Cutting a C₂₄H₁₆ hydrocarbon with five hexagons into fragments: lower bounds in the Hubbard model

The molecule is C₂₄H₁₆, with the SMILES C=Cc1ccc(-c2cc3ccc4cccc5ccc(c2)c3c45)cc1. Its 24 carbons, numbered in that order, have one π orbital each, and the 28 bonds are 1–2–…–20, 21–22, 23–24, 3–24, 6–23, 7–20, 9–21, 12–22, 16–22 and 19–21. The Hamiltonian is H = −Σ tᵢⱼhᵢⱼ + U Σ nᵢ↑nᵢ↓, where hᵢⱼ = Σσ (c†ᵢσ cⱼσ + h.c.) hops along a bond. The hopping tᵢⱼ is 1.1 on 1–2, 0.9 on 2–3 and 6–7, and 1 on the other bonds, with U = 3.

We bound E₀, the lowest energy of this finite lattice model with 24 π electrons, using interacting pieces of at most six atoms.

Bounds are rounded outwards (lower ones down, upper ones up), unless marked “about”. Gaps and percentages come from the printed numbers.

From above, the best determinant found, which breaks spin symmetry with |n↑ − n↓| up to 0.71, gives −16.213 and a matrix-product state of bond dimension 300 gives E₀ ≤ −18.924, with a hopping energy of −29.7. For a lower bound, put xᵢ = nᵢ − 1 and qᵢ = xᵢ²/2. Since Σxᵢ = 0, the on-site terms equal 3Σqᵢ. If H is cut into pieces, E₀ is at least the sum of their lowest eigenvalues, each taken over all electron numbers N and spins S (Anderson's bound).

Start with the bonds. Each term is shared equally among those of the 28 pieces that contain it. Like pieces share a row.

piece | how many | N, S | energy ≥
−1.1h₁₂ + 3q₁ + 1.5q₂ | 1 | 2, 0 | −1.3460
−0.9h₂₃ + 1.5q₂ + q₃ | 1 | 2, 0 | −1.2805
−h₃₄ + q₃ + (3/2)q₄ | 14 | 2, 0 | −1.4704
−h₄₅ + (3/2)(q₄ + q₅) | 6 | 2, 0 | −1.3861
−0.9h₆₇ + q₆ + q₇ | 1 | 2, 0 | −1.3682
−h₉,₂₁ + q₉ + q₂₁ | 5 | 2, 0 | −1.5616

So E₀ ≥ −1.3460 − 1.2805 − 14×1.4704 − 6×1.3861 − 1.3682 − 5×1.5616 = −40.7049. The pieces' ground states disagree: ⟨q₂⟩ is 0.136 in {1, 2} but 0.168 in {2, 3} (the symmetry-averaged trial state has 0.129). Moving a little of a term to the piece where it contributes the higher energy raises the sum.

The next table tunes the shares, then adds a free-electron piece that spans the whole graph (its minimum is −Σ|one-electron levels|), and then lets overlapping pieces trade terms Sᵢ·Sⱼ, xᵢxⱼ and longer hops that cancel in the sum. A piece that lies inside a larger one is dropped. A linking piece is a bond that those rings miss, with its neighbours if that makes at most six.

pieces | how many | atoms in each | equal | tuned | free piece | trades | gap/hopping energy | seconds
bonds | 28 | 2 | −40.71 | −40.64 | −28.82 | −28.82 | 33% | 3.0
stars (an atom and its neighbours) | 23 | 3–4 | −24.77 | −22.11 | −22.11 | −22.00 | 10% | 6.1
connected triples | 41 | 3 | −27.64 | −25.44 | −24.11 | −24.07 | 17% | 10
hexagons with linking pieces | 7 | 5–6 | −23.18 | −22.46 | −21.98 | −21.74 | 9.5% | 17
connected sets of four | 69 | 4 | −27.45 | −21.85 | −21.85 | −21.10 | 7.3% | 33
bonds with all their neighbours | 27 | 4–6 | −24.58 | −21.40 | −21.40 | −20.38 | 4.9% | 57

For the bonds with all their neighbours, the three steps remove 56%, 0% and 18% of the equal shares' gap. The connected sets of four end above the hexagons with linking pieces, although the latter have up to six atoms. Without the free piece, the tuned bonds do worse than simply dropping U, which gives about −33.35.

Here is a whole certificate on the hexagons with linking pieces, with the shares from the column “free piece” rounded. Copies are images under the symmetries of H. A piece's slack is its mean in the symmetry-averaged trial state less its bound.

piece | copies | N, S | energy ≥ | slack
−1.1h₁₂ − 0.9h₂₃ − 0.3(h₃₄ + h₃,₂₄) + 3(q₁ + q₂) + 1.6q₃ | 1 | tie, 4 to 6 electrons | −2.085 | 0.112
−0.7(h₃₄ + h₃,₂₄) − (h₄₅ + h₂₃,₂₄) − 0.5(h₅₆ + h₆,₂₃) + 1.4q₃ + 3(q₄ + q₂₄) + 2.9(q₅ + q₂₃) + 0.4q₆ | 1 | 6, 0 | −3.275 | 0.206
−0.5(h₅₆ + h₆,₂₃) − 0.8h₆₇ − 0.4(h₇₈ + h₇,₂₀) + 0.1(q₅ + q₂₃) + 2.6q₆ + 2.5q₇ + 0.2(q₈ + q₂₀) | 1 | 6, 0 | −1.866 | 0.266
−0.5(h₇₈ + h₇,₂₀) − 0.6(h₈₉ + h₁₉,₂₀) − 0.3(h₉,₂₁ + h₁₉,₂₁) + 0.5q₇ + 2.8(q₈ + q₂₀) + 1.5(q₉ + q₁₉) + q₂₁ | 1 | 6, 0 | −1.885 | 0.427
−0.7(h₉,₁₀ + h₁₁,₁₂) − 0.3(h₉,₂₁ + h₂₁,₂₂) − h₁₀,₁₁ − 0.4h₁₂,₂₂ + 1.5q₉ + 3(q₁₀ + q₁₁) + 1.8q₁₂ + q₂₁ + 1.6q₂₂ | 2 | 6, 0 | −2.301 | 0.576
−0.7(h₁₂,₁₃ + h₁₅,₁₆) − 0.1(h₁₂,₂₂ + h₁₆,₂₂) − (h₁₃,₁₄ + h₁₄,₁₅) + 1.2(q₁₂ + q₁₆) + 3(q₁₃ + q₁₄ + q₁₅) − 0.2q₂₂ | 1 | 6, 0 | −2.616 | 0.228
−0.1(h₆₇ + h₇₈ + h₇,₂₀) − 0.4(h₈₉ + h₉,₂₁ + h₁₉,₂₀ + h₁₉,₂₁ + h₂₁,₂₂) − 0.3(h₉,₁₀ + h₁₁,₁₂ + h₁₂,₁₃ + h₁₅,₁₆ + h₁₆,₁₇ + h₁₈,₁₉) − 0.5(h₁₂,₂₂ + h₁₆,₂₂) | 1 | free | −5.695 | 0.708

So E₀ ≥ −2.085 − 3.275 − 1.866 − 1.885 − 2×2.301 − 2.616 − 5.695 = −22.024. The slacks of all copies add up to 3.099, which is this certificate's gap up to rounding, and 37% of that lies in the piece on {9, 10, 11, 12, 21, 22} and its image. The best entry in the table of all the cuts gives −20.38 ≤ E₀ ≤ −18.924.